Two spin-½ fermions on a ring with a well

Two spin-½ fermions (ħ = m = 1) move in the continuum on a ring of circumference 8, with −4 ≤ x ≤ 4, in the potential v(x) = −0.5χ[−0.25, 0.25], where χ is 1 on its interval and 0 elsewhere. They have the Rydberg-dressed repulsion w(r) = 2/[1 + r⁶] along the chord r = (8/π)|sin(πΔx/8)|. E is the lowest singlet without flux. What does a flux Φ of half a quantum do?

Bounds, including those on w and one-particle levels, are rounded outwards (lower ones down, upper ones up). Tabulated gaps come from the printed numbers.

The lowest one-particle levels are:
Φ | orbital | free wavenumber | energy to first order in v | certified at least
0 | 1 | 0 | 0 − 0.031 | −0.043
0 | 2, 3 | ±(1/4)π | 0.308 − 0.031 ± 0.030 | 0.247, 0.307
0 | 4, 5 | ±(1/2)π | 1.234 − 0.031 ± 0.028 | 1.176, 1.230
½ | 1, 2 | ±(1/8)π | 0.077 − 0.031 ± 0.031 | 0.003, 0.076
Dropping w gives E ≥ −2 × 0.043 = −0.086, and w ≥ w(8/π) ≥ 0.007 raises that to −0.079.

A preliminary trial state gives E ≤ 0.14. Bazley's inequality w ≥ P[P(w + c)⁻¹P]⁻¹P − c holds for any projection P and shift c > 0. If P keeps the orbital products with energy under the cutoff 0.14 + c, all others stay at or above 0.14, and a finite matrix gives the bound. For the orbitals (1,1) alone, ⟨w⟩ ≈ 0.605 would become 1/4.962 − 0.1 ≈ 0.102 at c = 0.1. The cutoff 0.24 keeps (1,1) and (1,2), where 1/(w + 0.1) ≈ [[4.962, −1.208], [−1.208, 3.024]]. From unrounded entries and orbital energies, H becomes [[0.038, 0.089], [0.089, 0.471]], which gives 0.020. The best trial state's main configurations in the first eight orbitals have these uncertified weights.
orbitals | energy | in that matrix's lowest state | in the best trial state
(1,1) | −2 × 0.043 = −0.086 | 0.9624 | 0.7483
(2,2) | 2 × 0.247 = 0.494 | left out | 0.1168
(3,3) | 2 × 0.307 = 0.614 | left out | 0.0746
(1,2) | −0.043 + 0.247 = 0.204 | 0.0376 | 0.0590
(4,4) | 2 × 1.176 = 2.352 | left out | 0.0005
(5,5) | 2 × 1.230 = 2.460 | left out | 0.0005
all others | – | under 0.0005 | 0.0003

Rayleigh–Ritz gives upper bounds, and gaps are relative to w's effect, 0.219.
c | cutoff | states | lower | upper | gap | time
0.1 | 0.24 | 2 | 0.02 | 0.46 | 201% | 30 ms
1 | 1.14 | 7 | 0.1278 | 0.1357 | 3.6% | 30 ms
3 | 3.14 | 21 | 0.13189 | 0.13278 | 0.41% | 30 ms
10 | 10.14 | 55 | 0.13242 | 0.13261 | 0.087% | 40 ms
30 | 30.14 | 157 | 0.1324958 | 0.1325046 | 0.0040% | 60 ms
At the fixed cutoff 10.14, c = 0.5 gives 0.131146, c = 5 gives 0.132281, c = 10 gives 0.132428 and c = 11 gives only the omitted states' 10.14 − 11 = −0.86. Altogether 0.1324958 ≤ E ≤ 0.1325046. Even without w, the enclosures of the orbital energies would leave a gap of 7.1×10⁻⁶.

The same method encloses the other states.
state | bound without w | main orbitals and weight | lower | upper | minus E
lowest triplet at Φ = 0 | 0.204 | (1,2), 99% | 0.266616 | 0.266629 | [0.1341114, 0.1341332]
lowest singlet at Φ = ½ | 0.006 | (1,2), 84% | 0.253873 | 0.253884 | [0.1213684, 0.1213882]
lowest triplet at Φ = ½ | 0.079 | (1,2), 99% | 0.147577 | 0.147589 | [0.0150724, 0.0150932]
The flux raises the ground state by between 0.0150724 and 0.0150932. The ground state is a singlet at Φ = 0 and a triplet at Φ = ½.

Other repulsions give:
w | ground state at Φ = 0 | at Φ = ½ | shift
0.2/[1 + r⁶] | singlet [−0.03263, −0.03261] | singlet [0.08760, 0.08762] | [0.12021, 0.12025]
0.5/[1 + r⁶] | singlet [0.02249, 0.02251] | triplet [0.10156, 0.10158] | [0.07905, 0.07909]
1/[1 + r⁶] | singlet [0.07731, 0.07733] | triplet [0.11914, 0.11916] | [0.04181, 0.04185]
3/[1 + r⁶] | singlet [0.16364, 0.16366] | triplet [0.17030, 0.17032] | [0.00664, 0.00668]